Quantum free energy of scalar vibrations on the trellis lattice at T = 1/8

The infinite trellis lattice has sites A and B in each cell (r₁,r₂). The bonds are A–A(1,0), A–B, A–B(−1,0), A–B(0,−1), B–B(1,0) and their translates, where a bare letter means cell 0. Each site has one displacement u, with mass 2 on A and 1 on B and a pinning energy (1/2)u². Bonds have energy ½κ(u − u′)², with κ = 1 on every bond. With ħ and Boltzmann's constant 1, bound W, the excess of the quantum over the classical free energy per mode.

Bounds are rounded outwards (lower ones down, upper ones up), and the gaps between them come from the printed numbers.

W is the mean of g = T ln(sinh y/y), y = 4√x, over the eigenvalues x = ω² of D, the matrix of force constants with each row divided by the mass of its site. As a sum of T ln(1 + x/ν²) over Matsubara frequencies ν, g(x) has derivatives of alternating sign. The absolute entries of D map the site weights (1, 3) to (17/2, 27), at most 9 times as much, so x ≤ 9, and pinning gives x ≥ 1/2.

Site A has two springs to mass 2 and three springs to mass 1, so Dᵢᵢ = 3 and (D²)ᵢᵢ = 3² + 2×1/4 + 3×1/2 = 11.
Site B has three springs to mass 2 and two springs to mass 1, so Dᵢᵢ = 6 and (D²)ᵢᵢ = 6² + 3×1/2 + 2×1 = 79/2.

For k = 0, 1, …, the moments mₖ = ⟨xᵏ⟩ begin 1, 9/2, 101/4, 639/4, 17319/16, 30603/4, 1779217/32, 13182579/32. The means of (9 − x)xᵏ begin 9/2, 61/4, 135/2, 5685/16, 33459/16, 424199/32. Those of (x − 1/2)xᵏ begin 4, 23, 1177/8, 16041/16, 227505/32, 1656805/32, and with both factors 13, 479/8, 5145/16, 61233/32.

A Gauss, Radau or Lobatto rule replaces the spectrum by a few weighted nodes with the same moments up to order K, fixing none, one or both ends of x's range as nodes. The others are the roots of a polynomial that is orthogonal under the weight which vanishes at those ends. The rule integrates a Hermite interpolant of g, whose remainder has one sign, so rules with a node at 1/2 give lower bounds and the others upper bounds.
K = 1: Lobatto gives (9/17) g(1/2) + (8/17) g(9) ≈ 0.072 + 0.519, so W ≥ 0.591.
   Gauss gives g(9/2), so W ≤ 0.707.
K = 2: Radau gives (5/21) g(1/2) + (16/21) g(23/4) ≈ 0.0325 + 0.6322, so W ≥ 0.664.
   Radau gives (81/101) g(61/18) + (20/101) g(9) ≈ 0.469 + 0.218, so W ≤ 0.687.
K = 3: Lobatto gives (67/427) g(1/2) + 0.7206 g(479/104) + (56/457) g(9) ≈ 0.0214 + 0.5171 + 0.1351, so W ≥ 0.6736.
   Gauss, from the roots of 80x² − 738x + 1301, gives 0.5251240 g(2.373604) + 0.474876 g(6.85140) ≈ 0.2397 + 0.4409, so W ≤ 0.6806.
K = 4: Radau, from the roots of 3808x² − 40088x + 90443, gives 0.08688 g(1/2) + 0.54450 g(3.2749) + 0.36862 g(7.2524) ≈ 0.01186 + 0.31078 + 0.35489, so W ≥ 0.6775.
   Radau, from the roots of 4556x² − 36450x + 55185, gives 0.42277 g(2.028) + 0.51277 g(5.972) + 0.064458 g(9) ≈ 0.1725 + 0.4360 + 0.0711, so W ≤ 0.6796.
K = 5: Lobatto, from the roots of 76198x² − 719661x + 1429791, gives 0.06509898 g(1/2) + 0.4786476 g(2.84187) + 0.4167625 g(6.60275) + 0.03949093 g(9) ≈ 0.008886 + 0.247788 + 0.377959 + 0.043548, so W ≥ 0.67818.
   Gauss, from the roots of 49592x³ − 673788x² + 2609736x − 2652987, gives 0.282679 g(1.59902) + 0.4386717 g(4.4222) + 0.2786495 g(7.5654) ≈ 0.096956 + 0.306459 + 0.275545, so W ≤ 0.67896.
K = 6: Radau, from the roots of 12082936x³ − 180970652x² + 812758216x − 1045507579, gives 0.04006 g(1/2) + 0.3518739 g(2.224696) + 0.3718332 g(5.048345) + 0.23623265 g(7.7043337) ≈ 0.0054685 + 0.1533690 + 0.2834502 + 0.2363017, so W ≥ 0.67858.
   Radau, from the roots of 19283016x³ − 241885988x² + 853901928x − 788043741, gives 0.234797 g(1.44878) + 0.4207863 g(3.945158) + 0.324326 g(7.15006) + 0.02009033 g(9) ≈ 0.0748340 + 0.2724214 + 0.3094409 + 0.0221545, so W ≤ 0.67886.

Gaps are relative to the last row's midpoint, W ≈ 0.679, and some odd K are skipped.
K | W ≥ | W ≤ | gap/W
6 | 0.67858 | 0.67886 | 0.041%
7 | 0.67866 | 0.67878 | 0.018%
8 | 0.678724 | 0.678763 | 0.0057%
10 | 0.6787422 | 0.6787488 | 0.00097%
12 | 0.6787455 | 0.6787466 | 0.00016%
13 | 0.67874583 | 0.67874632 | 7.2×10⁻⁵%
These rules and 20 exact moments took 0.08 s. The Wigner–Kirkwood series begins 3/2 − 202/45 + 9088/315 − 369472/1575 ≈ −208.7, with growing terms. At K = 8, knowing only x ≤ 18 gives W ≤ 0.678770, and having no ceiling W ≤ 0.678777, which multiply the gap by 1.2 and 1.4. A floor of 0 in place of 1/2 gives W ≥ 0.678689, which multiplies it by 1.9.

Doubling the mass of every A changes the moments to 1, 15/4, 335/16, 4335/32, 238179/256, …, and K = 13 then gives 0.5774534 ≤ W′ ≤ 0.5774552. The reduced isotopic partition-function ratio r per A has ln r = 2(W − W′)/T, so 1.620650 ≤ ln r ≤ 1.620687, where Bigeleisen and Mayer's first-order formula gives 4.00.